Weighted clusters for the spin-1 Heisenberg model in a field on a six-coordinated tetragonal net, J = (1, 0.6, 0.6), h = 6

Spins 1 sit on an infinite six-coordinated tetragonal net. Its 3D cell has four sites (A1 to A4), and A3(1,0,0) is A3 shifted by (1,0,0) cells. Each cell's twelve bonds form three symmetry classes:
class 1, J₁ = 1: A1–A3(1,0,0), A1–A3(1,0,−1), A2–A4(0,1,0), A2–A4(0,1,1) (making chains)
class 2, J₂ = 0.6: A1–A2(0,0,−1), A1–A4(0,0,1), A2–A3(0,0,−1), A3–A4(0,0,−1) (making chains)
class 3, J₃ = 0.6: A1–A2, A1–A4, A2–A3, A3–A4 (making squares)
H = Σ J Sᵢ·Sⱼ − h Σ Sᶻᵢ counts each bond once, with h = 6 and ħ = 1. Bound the ground-state energy per site, e.

Bounds are rounded outwards (lower ones down, upper ones up), and a tiny safety margin can shift even round values. Unless stated otherwise, gaps and percentages come from the printed numbers.

Let c₁, c₂, c₃ be the means of ⟨S·S⟩ over each class and m that of ⟨Sᶻ⟩ over the sites. Then e = c₁ + 0.6 c₂ + 0.6 c₃ − 6m. Let each bond take the field (15/11)|J| from each end. One bond has S·S = −2, −1, 1 at total spin 0, 1, 2, and its lowest levels there are −2, −26/11, −19/11 in class 1; −1.2, −78/55, −57/55 in classes 2 and 3. Term by term, e ≥ −26/11 − 2 × 78/55 = −5.2000.

Any state bounds e from above. These repeat a unit along the given cell vectors, perhaps with commuting or disjoint gates on top, so that interval arithmetic can evaluate them on the infinite lattice.
optimized unit | repeated by | e ≤
eight unentangled spins | (1,1,0) (1,−1,−1) (0,0,1) | −4.2454
eight spins with 24 commuting gates exp(−iθSᶻSᶻ), one a bond, in local axes | (1,1,0) (1,−1,−1) (0,0,1) | −4.3035
two 9-site and one 6-site cluster | (1,1,0) (1,−1,0) (0,0,3) | −4.2785
two 9-site and one 6-site cluster joined by eight 3-site gates | (1,1,0) (1,−1,0) (0,0,3) | −4.2948

For Anderson's cluster bound, spread one cell's total couplings, 4 for c₁, 2.4 for c₂, 2.4 for c₃ and −24 for m, over the matching terms in a cluster, to make an operator W. Averaged over its symmetry copies, ⟨W⟩ = 4e in the ground state, so e ≥ λ/4 for its lowest eigenvalue λ. The weights can be tuned, and other terms added with weights that cancel over equivalent places, since neither changes that average. These are five of 37 clusters tried with tuned weights, each the best trade-off of bound and simplicity in its size range, except IV, picked as a weaker contrast:
I, A1 with two of its six neighbours and two further sites: A1, A3(1,0,0), A3(1,0,−1), A2(1,0,0), A4(1,0,−1)
II, a square with two of its 15 neighbours: A1, A2, A1(0,0,1), A3(1,0,0), A4(0,0,1), A3(1,0,−1)
III, a square with three of its 15 neighbours: A1, A2, A1(0,0,1), A4(0,0,1), A3(1,0,0), A3(1,0,1), A3(1,0,−1)
IV, A1 with four of its six neighbours and two further sites: A1, A3(1,0,0), A3(1,0,−1), A2(0,0,−1), A4(0,0,1), A1(0,0,1), A1(0,0,−1)
V, A1 with its six neighbours and two further sites: A1, A2, A4, A3(1,0,0), A3(1,0,−1), A2(0,0,−1), A4(0,0,1), A1(0,0,1), A1(0,0,−1)

The table has certified lower bounds on e, with the number of free weights in brackets. The gap is from a row's best bound to the best trial state's energy, relative to that energy's magnitude, 4.3035.
cluster | sites | bonds by class | equal weights | tuned weights | added one- and two-site terms | added three-site terms | gap | seconds
I | 5 | 2+2+2 | −4.7876 | −4.5681 (2) | −4.5673 (7) | none free | 6.1% | 0.8
II | 6 | 3+2+2 | −5.0309 | −4.4914 (9) | −4.4832 (50) | −4.4820 (142) | 4.1% | 3
III | 7 | 4+2+2 | −5.3021 | −4.4782 (4) | −4.4637 (21) | −4.4635 (49) | 3.7% | 3
IV | 7 | 4+2+2 | −4.7738 | −4.5225 (4) | −4.5100 (22) | −4.5085 (50) | 4.8% | 5
V | 9 | 4+4+4 | −5.0688 | −4.4182 (7) | −4.4073 (48) | not run | 2.4% | 34
On V, tuned weights close 85% of the gap from −5.0688 and added one- and two-site terms 1.4%. The 6 sites of II beat the 7 of IV by 0.0265.

Number the sites of V from 1 to 9. Each row's terms share its weight evenly.
for | terms | equal weight | mean in a ground state of that W | tuned weight
c₁ | 1–4, 1–5 | 2 | −1.205 | 3.28
c₁ | 4–8, 5–9 | 2 | −0.698 | 0.72
c₂ | 1–6, 1–7 | 1.2 | −0.991 | 2.16
c₂ | 2–8, 3–9 | 1.2 | −0.316 | 0.24
c₃ | 1–2, 1–3 | 1.2 | −0.991 | 2.16
c₃ | 6–9, 7–8 | 1.2 | −0.316 | 0.24
m | 1 | −8/3 | −0.534 | −11.01
m | 2, 3 | −16/3 | 0.895 | −3.03
m | 4, 5 | −16/3 | 0.737 | −5.43
m | 6, 7 | −16/3 | 0.895 | −3.02
m | 8, 9 | −16/3 | 0.241 | −1.51
Equal weights let m be −0.534 on site 1 but 0.895 on the equivalent site 6. Tuning gives these two terms the weights −11 and −1.5, and both means become 0.633 in a mixture of the tuned W's lowest states. For total Sᶻ = 3, 4, 5, 6, 7, W's lowest levels are −17.1358, −17.4892, −17.6734, −17.6724, −17.4373, and no other sector goes below the least of them. With these rounded weights, interval Cholesky factorization proves W ≥ −17.6734, so e ≥ −4.4184. The table's −4.4182 comes from a separate certificate, with the weights tuned to seven decimals.

That optimum still tells apart operators that the lattice makes equivalent. Added terms equalize the sets (a), (b) and (c) in turn, each the best of up to four tried, using eight of the 41 further free weights.
set | added terms | mean just before its turn | weight
(a) | SˣSˣ + SʸSʸ on 1–8, 1–9 | 0.576 | −1.7
(a) | SˣSˣ + SʸSʸ on 2–6, 3–7 | 0.627 | 1.05
(a) | SˣSˣ + SʸSʸ on 4–5 | 0.614 | 0.65
(b) | (Sᶻ₁)² | 0.706 | 1.05
(b) | (Sᶻ₂)², (Sᶻ₃)² | 0.684 | −0.24
(b) | (Sᶻ₄)², (Sᶻ₅)² | 0.685 | −0.39
(b) | (Sᶻ₆)², (Sᶻ₇)² | 0.684 | −0.24
(b) | (Sᶻ₈)², (Sᶻ₉)² | 0.688 | −0.18
(c) | Sᶻ₁Sᶻ₈, Sᶻ₁Sᶻ₉ | 0.398 | −0.7
(c) | Sᶻ₃Sᶻ₇, Sᶻ₂Sᶻ₆ | 0.407 | 0.5
(c) | Sᶻ₄Sᶻ₅ | 0.402 | 0.2
The eleven earlier weights are now 3.69, 0.31, 2.38, 0.02, 2.38, 0.02, −13.71, −2.49, −4.58, −2.49, −0.73. With this rounding, W ≥ −17.6352, so e ≥ −4.4088, a gain of 0.0096. With unrounded weights, the three steps bring 63%, 28% and 9% of the gain. The table's −4.4073 comes from a separate certificate, with all 48 free weights tuned to seven decimals.

The best lower bound is the table's entry for V with added one- and two-site terms, whose certificate isn't printed. So −4.4073 ≤ e ≤ −4.3035, which is 0.0581 to 0.1619 below the unentangled state's −4.2454. Diagonalizing 8 sites with periods (1,0,0) (0,1,0) (0,0,2) gives an uncertified −3.8500, which the upper bound rules out for the infinite lattice.
uncertified mean | optimum of cluster V | best trial state | difference × coefficient in e
c₁ | −0.2519 | −0.2034 | 0.0485
c₂ | −0.2295 | −0.1748 | 0.0328
c₃ | −0.2295 | −0.1748 | 0.0328
m | 0.6467 | 0.6484 | −0.0102
The last column adds up to 0.1039, which differs from cluster V's gap of 0.1038 owing to rounding.

Retuning cluster III, without added terms, at other values of h gives these bounds, beside its uncertified means:
h | e ≥ | c₁ | c₂ | c₃ | m
0 | −2.7307 | −1.21 | −1.27 | −1.27 | 0.00
2 | −2.9182 | −1.14 | −1.17 | −1.17 | 0.19
4 | −3.4905 | −0.86 | −0.86 | −0.86 | 0.40
8 | −5.9143 | 0.43 | 0.43 | 0.43 | 0.86
10 | −7.8001 | 1.00 | 1.00 | 1.00 | 1.00
14 | −11.8001 | 1.00 | 1.00 | 1.00 | 1.00
Used as a trial state at another h, the original ground state has energy e + (−m)(h − 6), which can't be below that row's bound. Since e ≤ −4.3035, h = 8 gives m ≤ (−5.9143 + 4.3035)/(−2) ≤ 0.806 and h = 4 gives m ≥ (−3.4905 + 4.3035)/2 ≥ 0.406.